Model of an ion on its first red and second blue sidebands with a Stark term and a Kerr term: lowest level of a sector

A doublet (σz = ±1, σ₊ = σ₋† = |↑⟩⟨↓|) couples to an untruncated oscillator a. In units of a's quantum,
H = a†a + 0.1σz − 0.1σz a†a + 0.25a†²a² + 0.6(aσ₊ + a†σ₋) + 0.25(a†²σ₊ + a²σ₋).
Enclose the lowest energy E among the states that H connects to |0,↓⟩ (no quanta).

Bounds are rounded outwards (lower ones down, upper ones up). Gaps, misses and percentage errors come from the printed numbers.

aσ₊ annihilates |0,↓⟩, and a†²σ₊ and a†σ₋ alternately generate |0,↓⟩, |2,↑⟩, |3,↓⟩, |5,↑⟩, |6,↓⟩, …. In this chain d(n) = ⟨n|H|n⟩ and β(n) = ⟨n−1|H|n⟩², counting sites from 0.
|3j,↓⟩: d(2j) = 3j − 0.1 + 0.1(3j) + 0.25(3j)(3j−1) = 2.25j² + 2.55j − 0.1, β(2j) = 0.36(3j).
|3j+2,↑⟩: d(2j+1) = (3j+2) + 0.1 − 0.1(3j+2) + 0.25(3j+2)(3j+1) = 2.25j² + 4.95j + 2.4, β(2j+1) = 0.0625(3j+2)(3j+1).
Thus d = −0.1, 2.4, 4.7, 9.6, 14, 21.3, 27.8, 37.5, … and β = 0, 0.125, 1.08, 1.25, 2.16, 3.5, 3.24, 6.875, ….

For any weight q > 0, a link can lower the energy by at most qψ(n)² + (β/q)ψ(n−1)², by a completed square. So H ≥ diag R, with R(n) = d(n) − q(n) − β(n+1)/q(n+1) and q(0) = 0. The weights q(2j) = 3j and q(2j+1) = 3j+2 give
R(2j) = 2.25j² + 2.55j − 0.1 − 3j − 0.0625(3j+1) = 2.25j² − 0.6375j − 0.1625,
R(2j+1) = 2.25j² + 4.95j + 2.4 − (3j+2) − 0.36 = 2.25j² + 1.95j + 0.04.
So R = −0.1625, 0.04, 1.45, 4.24, 7.5625, … and E ≥ R(0) = −0.1625.

Now keep sites 0 to 3 exact. For the tail, q(2j) = 1.25(3j) and q(2j+1) = 1.25(3j+2) give
R(2j) = 2.25j² + 2.55j − 0.1 − 1.25(3j) − 0.05(3j+1) = 2.25j² − 1.35j − 0.15,
R(2j+1) = 2.25j² + 4.95j + 2.4 − 1.25(3j+2) − 0.288 = 2.25j² + 1.2j − 0.388.
Beyond site 3, R(n) ≥ R(4) = 6.15 ≥ x = −0.1539, so there the pivots of H − x, eliminated inwards by p(n) = d(n) − x − β(n+1)/p(n+1), are at least q(n). From q(4) = 7.5, rounding down:
p(3): 9.7539 − 2.16/7.5 → 9.4659
p(2): 4.8539 − 1.25/9.4659 → 4.7218
p(1): 2.5539 − 1.08/4.7218 → 2.3251
p(0): 0.0539 − 0.125/2.3251 → 0.0001
All are positive, so E ≥ −0.1539. The state ψ = (200, −30, 7, −1) has Σψ² = 40950 and Σdψ² = −4000 + 2160 + 230.3 + 9.6 = −1600.1, and the links subtract 2(6000√0.125 + 210√1.08 + 7√1.25) ≥ 4694.7, so ⟨H⟩ ≤ (−1600.1 − 4694.7)/40950 ≤ −0.1537.

The coupling lowers the level by S = d(0) − E ≈ 0.0538. Each row is a separate certificate, whose pivots keep more digits than the worked ones.
last site kept | lower (pivots) | upper (chain cut there) | gap/S | time
1 | −0.1552 | −0.1490 | 0.12 | 4 ms
2 | −0.15384 | −0.15362 | 0.0041 | 3 ms
3 | −0.1537628 | −0.1537584 | 8.2e-5 | 4 ms
4 | −0.153760725 | −0.153760667 | 1.1e-6 | 3 ms

The bound −0.1625 misses by 16% of S, of which 73% is ⟨R⟩ − R(0) and 27% the dropped squares. Uncertified, ⟨a†a⟩ ≈ 0.0485 and ⟨σz⟩ ≈ −0.955.

Second-order perturbation theory about site 0 gives −0.1 − 0.125/2.5 ≈ −0.1500, which is too high by 7.0% of S. Fourth order adds (0.125/2.5²)(0.125/2.5 − 1.08/4.8) ≈ −0.0035, and the sum, −0.1535, is too high by 0.48% of S.

With the couplings scaled by λ, new round weights, and the miss and S taken from each row's upper bound:
λ | bound from the least R | E | its miss/S
0.25 | −0.10625 | [−0.10314, −0.10313] | 100%
0.5 | −0.1250 | [−0.1128, −0.1127] | 97%
1.5 | −0.2875 | [−0.2334, −0.2333] | 41%
2 | −0.4125 | [−0.3744, −0.3743] | 14%
3 | −1.900 | [−1.009, −1.008] | 98%